The critical coupling of a confined well on the line

(a) A particle on the line is kept in |x| < 1, with ∂ψ/∂n = −4ψ at |x| = 1. It has H = p² − λv, with ħ = 1 and v = 1 − x². Enclose the coupling λ₁ above which it has a negative level.
(b) As in (a), with v = 1 − x⁴.

Bounds are rounded outwards (lower ones down, upper ones up), and β is rounded up. Gaps and percentages come from the rounded numbers as printed.

(a) The lowest state f is even, so work on 0 < x < 1. The wall sets f′(1) = −4f(1). Let G invert f ↦ −f″; here Gxⁿ = ((n + 6)/4 − xⁿ⁺²)/((n + 1)(n + 2)). Then 1/λ₁ is the top eigenvalue of the positive Birman–Schwinger operator K = Gv. The trace of K is (Gv)(0) = 3/4 − 1/6 = 7/12, so λ₁ ≥ 12/7 > 1.7142.

For f > 0 and g = Kf, −g″ = vf, so Barta's inequality and the Rayleigh quotient of g give inf f/g ≤ λ₁ ≤ ∫vfg/∫vg². Integrals use ∫xⁿ = 1/(n + 1) with the weight.

With f = 1, vf = 1 − x² and g = (1/12)h, where h = 7 − 6x² + x⁴.
  (7 − 6x² + x⁴)(f/g − 12/7) = 72x²/7 − 12x⁴/7 = x²(72/7 − 12x²/7) ≥ 0
  ∫vfh = 7 − 13/3 + 7/5 − 1/7 = 412/105
  ∫vh² = 49 − 133/3 + 134/5 − 62/7 + 13/9 − 1/11 = 83032/3465
So λ₁ ≥ 12/7 > 1.7142 and λ₁ ≤ 12·(412/105)/(83032/3465) = 20394/10379 < 1.9650.

By the trace, K's other eigenvalues are at most 7/12 − 10379/20394 ≤ 0.075 = β. This f has ∫vf² = 1 − 1/3 = 2/3, and Temple's inequality for K gives λ₁ ≥ (∫vfg − β∫vf²)/(∫vg² − β∫vfg) = (103/315 − 0.075·(2/3))/(10379/62370 − 0.075·(103/315)) > 1.9521.

So 1.9521 ≤ λ₁ ≤ 1.9650, a gap of 0.66% of λ₁ itself. Numerically (uncertified) λ₁ ≈ 1.96023. On the same scale the lower bounds 1.7142, 1.7142 and 1.9521 miss it by 13%, 13% and 0.41%, and the upper by 0.24%.

(b) The trace of K is (Gv)(0) = 3/4 − 1/12 = 2/3, so λ₁ ≥ 3/2 = 1.5.

With f = 1, vf = 1 − x⁴ and g = (1/30)h, where h = 20 − 15x² + x⁶.
  (20 − 15x² + x⁶)(f/g − 3/2) = 45x²/2 − 3x⁶/2 = x²(1 − x²)(3/2 + 3x²/2) + 21x² ≥ 0
  ∫vfh = 20 − 5 − 4 + 16/7 − 1/11 = 1016/77
  ∫vh² = 400 − 200 − 35 + 640/7 − 85/3 − 40/11 + 31/13 − 1/17 = 11577584/51051
So λ₁ ≥ 3/2 = 1.5 and λ₁ ≤ 30·(1016/77)/(11577584/51051) < 1.7455.

By the trace, K's other eigenvalues are at most 2/3 − 723599/1263015 ≤ 0.094 = β. This f has ∫vf² = 1 − 1/5 = 4/5, and Temple's inequality for K gives λ₁ ≥ (∫vfg − β∫vf²)/(∫vg² − β∫vfg) = (508/1155 − 0.094·(4/5))/(2894396/11486475 − 0.094·(508/1155)) > 1.7310.

So 1.7310 ≤ λ₁ ≤ 1.7455, a gap of 0.83% of λ₁ itself. Numerically (uncertified) λ₁ ≈ 1.74010. On the same scale the lower bounds 1.5000, 1.5000 and 1.7310 miss it by 14%, 14% and 0.52%, and the upper by 0.31%.